Moment hierarchy for the mixed-field Ising antiferromagnet on the trellis lattice, J = (1, 1, 1), g = 5, h = 0.8

Spins 1/2 with Pauli matrices X, Y, Z sit on the infinite trellis lattice (3³.4²). Its 2D cell has two sites (A1, A2), and A1(1,0) is A1 shifted by (1,0) cells. Each cell's five bonds form three symmetry classes:
class 1, J₁ = 1: A1–A1(1,0), A2–A2(1,0) (making chains)
class 2, J₂ = 1: A1–A2, A1–A2(1,0) (making chains)
class 3, J₃ = 1: A1–A2(0,1) (making dimers)
H = Σ J ZᵢZⱼ − h Σ Xᵢ − g Σ Zᵢ counts each bond once, with g = 5 and h = 0.8. Bound the ground-state energy per site, e.

Bounds and proved ranges are rounded outwards (lower ends down, upper ends up). Gaps and percentages come from the printed numbers.

Let z₁, z₂, z₃ be the means of ⟨ZZ⟩ over each class, x that of ⟨X⟩ over the sites and m that of ⟨Z⟩ over the sites. Then e = z₁ + z₂ + 0.5 z₃ − 0.8 x − 5m. A site's X term anticommutes with its half of its bonds plus its Z term, of norm 7.5. Their squares add, so e ≥ −√(0.8² + 7.5²) ≥ −7.5426.

Any state bounds e from above. These repeat a unit along the given cell vectors, perhaps with commuting or disjoint gates on top, so that interval arithmetic can evaluate them on the infinite lattice.
optimized unit | repeated by | e ≤
two unentangled spins | (1,0) (0,1) | −2.8802
two spins with 5 commuting gates exp(−iθSᶻSᶻ), one a bond, in local axes | (1,0) (0,1) | −2.9240
one 16-site cluster | (3,1) (2,−2) | −2.9220
one 16-site cluster joined by three 4-site gates | (4,0) (2,−2) | −2.9360

The matrix ⟨P†Q⟩ over any list of operators is positive semidefinite in every state. A ground state averaged over symmetries keeps its energy, so entries can be equated under translations and 4 point operations, and many vanish or coincide by spin symmetries and time reversal. Optimizing over the remaining entries, or moments, is a semidefinite program, whose dual certificate is verified in interval arithmetic. The list is centred on A1, with 1 included, and reach is the sum of an operator's sites' distances from the centre, in bonds. For example, with A1, A1(1,0), A2, A2(0,1) as sites 0 to 3, the matrix's real part includes
P \ Q | Z₀ | Z₁ | Z₂ | Z₃ | iY₀
Z₀ | 1 | z₁ | z₂ | z₃ | x
Z₁ | z₁ | 1 | ⟨Z₁Z₂⟩ | ⟨Z₁Z₃⟩ | 0
Z₂ | z₂ | ⟨Z₁Z₂⟩ | 1 | ⟨Z₂Z₃⟩ | 0
Z₃ | z₃ | ⟨Z₁Z₃⟩ | ⟨Z₂Z₃⟩ | 1 | 0
iY₀ | x | 0 | 0 | 0 | 1

rung | operators added (how many) | moments | e ≥ | relative gap to −2.9360 | uncertified z₁, z₂, z₃, x, m | seconds
1 | X, Y, Z to reach 1 (18); H's own bond strings to reach 1 (5) | 45 | −2.9736 | 1.3% | 0.31, 0.32, 0.30, 0.64, 0.65 | <0.1
2 | X, Y, Z to reach 3 (93); H's own bond strings to reach 4 (28) | 413 | −2.9611 | 0.85% | 0.35, 0.36, 0.35, 0.63, 0.67 | 0.4
3 | other Pauli strings on bonds to reach 2 (64) | 1276 | −2.9427 | 0.23% | 0.43, 0.43, 0.42, 0.63, 0.70 | 2
4 | X, Y, Z to reach 5 (228); H's own bond strings to reach 6 (61); other Pauli strings on bonds to reach 4 (224) | 5178 | −2.9412 | 0.18% | 0.44, 0.44, 0.43, 0.63, 0.71 | 68

Starting from rung 3's −2.9427, each group of operators is either dropped or extended by one shell, and the extensions' gains were used to choose rung 4:
operators | e ≥ if dropped | next reach (how many) | moments | e ≥ if extended
X, Y, Z | −2.9522 | 4 (153) | 1833 | −2.9425
H's own bond strings | −2.9431 | 5 (52) | 1537 | −2.9426
other Pauli strings on bonds | −2.9611 | 3 (176) | 2762 | −2.9415
Dropping other Pauli strings on bonds costs most, 0.0184 or 275% of that rung's gap. Of the extensions that were run, that of other Pauli strings on bonds gains most, 0.0012 or 18% of that rung's gap.

Rung 4 raises the −7.5426 found by hand to −2.9412, with a separate certificate that isn't printed. So −2.9412 ≤ e ≤ −2.9360, which is 0.0558 to 0.0610 below the unentangled state's −2.8802. Diagonalizing 16 sites with periods (4,0) (1,−2) gives an uncertified −2.9403. Minimizing and maximizing a mean under rung 3 and e ≤ −2.9360 bounds it too.
symmetry-averaged mean | rung 4, uncertified | best trial state | proved range
z₁ | 0.437 | 0.469 | 0.315 to 0.531
z₂ | 0.441 | 0.467 | 0.324 to 0.534
z₃ | 0.434 | 0.464 | not run
x | 0.631 | 0.632 | not run
m | 0.706 | 0.720 | 0.644 to 0.756
ZZ on A1–A2(1,1) (2 steps) | 0.525 | not run | 0.439 to 0.602
ZZ on A1–A2(−1,0) (2 steps) | 0.530 | not run | 0.445 to 0.609
ZZ on A1–A2(2,1) (3 steps) | 0.495 | not run | 0.351 to 0.593
ZZ on A1–A1(1,1) (3 steps) | 0.491 | not run | not run
ZZ on A1–A1(2,1) (4 steps) | 0.503 | not run | not run

At other values of g, rung 3 and a state with commuting gates, its repeating unit and angles chosen afresh for each row, give these bounds, beside some of the rung's uncertified means:
g | e ≥ | e ≤ | relative gap | m | ZZ on A1–A2(1,1)
2 | −1.7454 | −1.6749 | 4.2% | 0.19 | 0.56
3 | −2.0032 | −1.9707 | 1.6% | 0.32 | 0.42
4 | −2.3753 | −2.3349 | 1.7% | 0.44 | 0.40
6 | −3.7374 | −3.7358 | 0.043% | 0.87 | 0.75
7 | −4.6466 | −4.6464 | 0.0043% | 0.94 | 0.88
9 | −6.5785 | −6.5784 | 0.0015% | 0.98 | 0.96